A particle in a polyiamond of 39 triangles

·· ▼A ▲B ▼C ▲D ▼E ·· ·· ·· ·· ··
·· ▲F ▼G ▲H ▼I ▲J ▼K ▲L ·· ·· ··
▲M ▼N ▲O ▼P ▲Q ▼R ▲S ▼T ▲U ▼V ▲W
▼X ▲Y ▼Z ▲a ▼b ▲c ▼d ▲e ▼f ▲g ▼h
▲i ▼j ·· ▼k ▲l ▼m ·· ·· ·· ·· ··

These equilateral triangles of side 1 are joined along their common edges. Bound the lowest eigenvalue λ₁ of the continuum −∇² with hard walls. How much must be known about the higher levels?

Bounds are rounded outwards (lower ones down, upper ones up), and the tabulated levels μ are rounded down and Ritz values up. Gaps come from the printed bounds.

The area is 39√3/4, so Faber–Krahn gives λ₁ ≥ 1.075. Along the three lattice directions, chord lengths ℓ are at most (6, 5, 5) in P; (6, 5, 4) in O, Q, Z, b and c; (5, 5, 4) in H. Each chord costs at least π²/ℓ², |∇ψ|² is 2/3 of the three squared derivatives' sum, and no triangle, listed or not, has a smaller Σ1/ℓ² than the first, so λ₁ ≥ (2π²/3)(1/36 + 1/25 + 1/25) ≥ 0.7091.

Crouzeix–Raviart functions are linear on each triangle and match only at edge midpoints. Their lowest level μ obeys μu = 16u − 4s, where s sums u over the other edges of an edge's two triangles. By Collatz–Wielandt, the largest s/u for any positive u on the 48 inner edges bounds μ from below:

edge | u | s | s/u ≤
AB | 17 | 23 + 39 = 62 | 3.648
BC | 23 | 17 + 39 + 27 = 83 | 3.609
BG | 39 | 17 + 23 + 38 + 65 = 143 | 3.667
CD | 27 | 23 + 22 + 52 = 97 | 3.593
DE | 22 | 27 + 52 = 79 | 3.591
DI | 52 | 27 + 22 + 74 + 68 = 191 | 3.674
FG | 38 | 39 + 36 + 65 = 140 | 3.685
FN | 36 | 38 + 31 + 61 = 130 | 3.612
GH | 65 | 39 + 38 + 74 + 88 = 239 | 3.677
HI | 74 | 52 + 65 + 88 + 68 = 273 | 3.690
HP | 88 | 65 + 74 + 87 + 98 = 324 | 3.682
IJ | 68 | 52 + 74 + 46 + 78 = 250 | 3.677
JK | 46 | 68 + 78 + 22 = 168 | 3.653
JR | 78 | 68 + 46 + 94 + 80 = 288 | 3.693
KL | 22 | 46 + 32 = 78 | 3.546
LT | 32 | 22 + 58 + 37 = 117 | 3.657
MN | 31 | 36 + 15 + 61 = 112 | 3.613
MX | 15 | 31 + 24 = 55 | 3.667
NO | 61 | 36 + 31 + 87 + 71 = 225 | 3.689
OP | 87 | 88 + 61 + 71 + 98 = 318 | 3.656
OZ | 71 | 61 + 87 + 50 + 64 = 262 | 3.691
PQ | 98 | 88 + 87 + 94 + 91 = 360 | 3.674
QR | 94 | 78 + 98 + 91 + 80 = 347 | 3.692
Qb | 91 | 98 + 94 + 73 + 71 = 336 | 3.693
RS | 80 | 78 + 94 + 58 + 64 = 294 | 3.675
ST | 58 | 32 + 80 + 64 + 37 = 213 | 3.673
Sd | 64 | 80 + 58 + 58 + 39 = 235 | 3.672
TU | 37 | 32 + 58 + 19 + 26 = 135 | 3.649
UV | 19 | 37 + 26 + 6 = 69 | 3.632
Uf | 26 | 37 + 19 + 22 + 15 = 93 | 3.577
VW | 6 | 19 + 3 = 22 | 3.667
Wh | 3 | 6 + 5 = 11 | 3.667
XY | 24 | 15 + 50 + 22 = 87 | 3.625
YZ | 50 | 71 + 24 + 22 + 64 = 181 | 3.620
Yj | 22 | 24 + 50 + 6 = 80 | 3.637
Za | 64 | 71 + 50 + 73 + 42 = 236 | 3.688
ab | 73 | 91 + 64 + 42 + 71 = 268 | 3.672
ak | 42 | 64 + 73 + 16 = 153 | 3.643
bc | 71 | 91 + 73 + 58 + 39 = 261 | 3.677
cd | 58 | 64 + 71 + 39 + 39 = 213 | 3.673
cm | 39 | 71 + 58 + 15 = 144 | 3.693
de | 39 | 64 + 58 + 22 = 144 | 3.693
ef | 22 | 26 + 39 + 15 = 80 | 3.637
fg | 15 | 26 + 22 + 5 = 53 | 3.534
gh | 5 | 3 + 15 = 18 | 3.600
ij | 6 | 22 | 3.667
kl | 16 | 42 + 15 = 57 | 3.563
lm | 15 | 39 + 16 = 55 | 3.667

So μ ≥ 16 − 4×48/13 = 16/13, from JR, Qb, cm and de. Liu's bound 1/λ₁ ≤ 1/μ + (0.1893h)² allows for what such functions miss on triangles of side h. With h = 1 it gives λ₁ ≥ 1.178. From above, take a continuous piecewise linear ψ with these values on the lattice with h = 1/2, where dots lie on the wall:

     ·   ·   ·   ·   ·   ·   ·
       ·   2   4   4   2   ·
         ·   6   9   8   ·   ·   ·
       ·   7  12  14  12   8   5   ·
     ·   7  14  18  18  16  11   6   ·   ·   ·
   ·   6  12  17  20  19  16  11   6   3   1   ·
 ·   3   8  14  17  19  17  13   8   5   2   1   ·
   ·   4   7  11  14  14  11   7   4   2   1   ·
     ·   2   ·   7   9   7   ·   ·   ·   ·   ·
   ·   0   ·   ·   4   4   ·
 ·   ·   ·       ·   ·   ·

With Σψ² = 6257 and Σψψ′ = 16978 over neighbouring pairs, λ₁ ≤ 32(18771 − 16978)/(18771 + 16978) ≤ 1.605. On finer meshes, the same two methods give:

h | edges | μ | lower | upper | gap/upper | time
1/2 | 213 | 1.41479 | 1.397 | 1.593 | 12% | 10 ms
1/4 | 894 | 1.459 | 1.454 | 1.526 | 4.7% | 20 ms
1/8 | 3660 | 1.4769 | 1.475 | 1.503 | 1.9% | 50 ms
1/16 | 14808 | 1.4839 | 1.483 | 1.495 | 0.80% | 0.7 s (also bounding λ₂ to λ₅)

The finest mesh also proves λ₂ ≥ ρ = 3.14. For a normalized trial state u of energy Λ < ρ and a field σ with div σ = −Λu, let η² = ∫|σ − ∇u|². Lehmann–Goerisch gives 1/λ₁ ≤ 1/Λ + ρη²/(Λ²(ρ − Λ)).

degree | triangles | η² | lower | upper Λ | gap/upper | time
2 | 156 | 0.0195 | 1.466 | 1.503 | 2.5% | 20 ms
4 | 156 | 0.0049 | 1.4827 | 1.4920 | 0.62% | 30 ms
2 | 292, graded | 0.0027 | 1.4861 | 1.4913 | 0.35% | 30 ms
4 | 428, graded | 2.3×10⁻⁵ | 1.488889 | 1.4889334 | 0.0030% | 80 ms

Keep degree 4 without grading, whose lowest Ritz values are 1.4920, 3.150, 3.935 and 4.906. With n states, ρ must bound level n + 1 and exceed the n-th of these.

n | source of ρ | ρ | λ₁ ≥ | gap/1.4920
1 | two equal discs (Krahn–Szegő) | 2.15 | 1.476 | 1.1%
1 | h = 1/2 | 2.94 | 1.4821 | 0.66%
1 | h = 1/4 | 3.08 | 1.4825 | 0.64%
1 | h = 1/16 | 3.14 | 1.4827 | 0.62%
2 | h = 1/16 | 3.90 | 1.4841 | 0.53%
4 | h = 1/16 | 6.07 | 1.4855 | 0.44%